The 5pσ level of C⁵⁺ beside an antiproton at R = 1.5 bohr

An electron in ℝ³ has H = −½Δ − 6/r_A + 1/r_B in atomic units, with A and B fixed 1.5 apart. In ξ = (r_A+r_B)/1.5 and η = (r_B−r_A)/1.5, 5pσ has axial angular momentum m = 0, 3 nodes in ξ and one node in η. We enclose the 5pσ eigenvalue E.

Bounds are rounded outwards (lower ones down, upper ones up). Gaps and percentages come from the printed numbers, unless stated otherwise.

At R = 0 the level is the 5p state of charge 5, at −1/2. At large R, 5pσ becomes A's n = 5 parabolic state with n₁ = 3, n₂ = 1, at −18/25.

With E = −(8/9)p², 2r_Ar_B(H−E) splits into
X = −∂(ξ²−1)∂ + p²(ξ²−1) − 7.5ξ on ξ > 1 and Y = −∂(1−η²)∂ + p²(1−η²) − 10.5η on |η| < 1.
Let α be X's fourth eigenvalue, and β Y's second. Both grow with p, and they cancel at the p of 5pσ. So any p and λ with α ≥ λ ≥ −β prove E ≥ −(8/9)p², and the reverse inequalities prove the reverse.

For a lower bound take p = 0.85 and λ = −1, and put ν = 7.5/2p = 75/17 and x = 1.7(ξ−1). Expand in Laguerre functions, f = e^(−x/2) Σ cₖLₖ(x). X is the diagonal 3.4(k+1/2) − ν(ν−1) − 7.5, plus D†D with D = x d/dx + x/2 − 58/17. D†D is a sum of squares that link neighbouring k. Dropping the squares that reach k ≥ 6 can only lower X + 1. It leaves a diagonal tail ≥ 0.548 and this form, exact in the proof and rounded here:
−19.85c₀² − 16.45c₁² − 13.05c₂² − 9.652c₃² − 6.252c₄² − 2.852c₅² + (3.412c₀ + c₁)² + (2.412c₁ + 2c₂)² + (1.412c₂ + 3c₃)² + (0.4118c₃ + 4c₄)² + (−0.5882c₄ + 5c₅)².
Gaussian elimination, here and below on the exact form, gives the pivots −8.21 (c₀), −8.22 (c₁), −4.23 (c₂), 3.76 (c₃), 9.37 (c₄), 21.2 (c₅). Each negative one counts an eigenvalue under λ, and with 3 negative pivots, α ≥ −1.

On series Σ (2l+1)uₗPₗ(η) of Legendre polynomials, Y − 1 has the form Σ [(2l+1)(l²+l−11.5)uₗ² + 10.5(l+1)(uₗ−uₗ₊₁)² + 0.7225(l+1)(l+2)(uₗ−uₗ₊₂)²/(2l+3)]. Dropping the squares that reach l ≥ 5 leaves a tail ≥ 18.5 and this symmetric 5×5 band matrix:
l | diagonal | to l+1 | to l+2 | pivot
0 | −0.5183 | −10.5 | −0.4817 | −0.518
1 | 3.867 | −21 | −0.867 | 217
2 | 26.72 | −31.5 | −1.239 | 26.6
3 | 77.87 | −42 | – | 40.4
4 | 119.7 | – | – | 72.9
With one negative pivot, β ≥ 1 and E ≥ −(8/9)(0.85)² ≥ −0.65.

For an upper bound keep every square, but set the coefficients with k ≥ 6 or l ≥ 5 to zero, which can only raise α and β. At p = 0.77, λ = −2.01 and ν = 375/77, X + 2.01 gives
−22.80c₀² − 19.72c₁² − 16.64c₂² − 13.56c₃² − 10.48c₄² − 7.398c₅² + (3.870c₀ + c₁)² + (2.870c₁ + 2c₂)² + (1.870c₂ + 3c₃)² + (0.8701c₃ + 4c₄)² + (−0.1299c₄ + 5c₅)² + (−1.130c₅)²,
with pivots −7.82 (c₀), −8.57 (c₁), −5.29 (c₂), 2.15 (c₃), −0.108 (c₄), 22.8 (c₅), so α < −2.01. Y − 2.01 gives Σ [(2l+1)(l²+l−12.51)uₗ² + 10.5(l+1)(uₗ−uₗ₊₁)² + 0.5929(l+1)(l+2)(uₗ−uₗ₊₂)²/(2l+3)]:
l | diagonal | to l+1 | to l+2 | pivot
0 | −1.615 | −10.5 | −0.3953 | −1.61
1 | 0.6815 | −21 | −0.7115 | 69.0
2 | 21.36 | −31.5 | −1.016 | 16.5
3 | 71.96 | −42 | – | 11.2
4 | 164.5 | – | – | −7.84
With 2 negative pivots, β < 2.01 and E < −0.52.

Keeping N Laguerre and L Legendre terms, and tuning p, gives these bounds on E. The spreads are the distances between the two bounds on α, and on β, at the true p.
N | L | α spread | β spread | lower | upper | gap/(−E) | time
0 | 0 | – | – | −1.85 | none | – | 5 ms
5 | 3 | 5 | 3 | −0.735 | −0.470 | 50% | 8 ms
6 | 5 | 4 | 0.2 | −0.612 | −0.528 | 16% | 8 ms
8 | 5 | 7×10⁻⁶ | 0.2 | −0.5346 | −0.5280 | 1.2% | 7 ms
8 | 7 | 7×10⁻⁶ | 0.0003 | −0.5287904 | −0.5287810 | 0.0018% | 8 ms
8 | 9 | 7×10⁻⁶ | 5×10⁻⁸ | −0.52878171 | −0.52878145 | 4.9×10⁻⁵% | 8 ms
10 | 9 | 4×10⁻⁷ | 5×10⁻⁸ | −0.528781695 | −0.528781677 | 3.4×10⁻⁶% | 7 ms
The first row, with no squares, solves 14p + 3.75/p − 14.0625/p² = 16. With long cuts but one whole group of squares omitted, the bound is −1.03 without 10.5(1−η) (95% too low), −0.963 without D†D (82% too low) and −0.545 without p²(1−η²) (3.1% too low).

Uncertified, the eigenfunctions of X and Y for 5pσ have ⟨ξ⟩ = 3.632, ⟨ξ²⟩ = 24.93, ⟨η⟩ = 0.335 and ⟨η²⟩ = 0.300. So ⟨1/r_A⟩ = (4/3)(3.632 + 0.335)/(24.93 − 0.300) = 0.215, ⟨1/r_B⟩ = (4/3)(3.632 − 0.335)/(24.93 − 0.300) = 0.178. Their unrounded values give ⟨−½Δ⟩ = 0.581 and, by the virial theorem, dE/dR = −0.035.

Changing B's charge at R = 1.5, cuts that reach a gap of 0.01% before rounding give:
Z_B | p | N | L | E
0 | 0.90 | 7 | 7 | [−0.72001, −0.71999]
−0.25 | 0.87 | 7 | 7 | [−0.66980, −0.66978]
−0.5 | 0.84 | 8 | 7 | [−0.62120, −0.62119]
−0.75 | 0.80 | 8 | 7 | [−0.57421, −0.57419]
−1 | 0.77 | 8 | 7 | [−0.52880, −0.52878]
−1.25 | 0.74 | 8 | 7 | [−0.48497, −0.48495]
−1.5 | 0.71 | 8 | 7 | [−0.44273, −0.44271]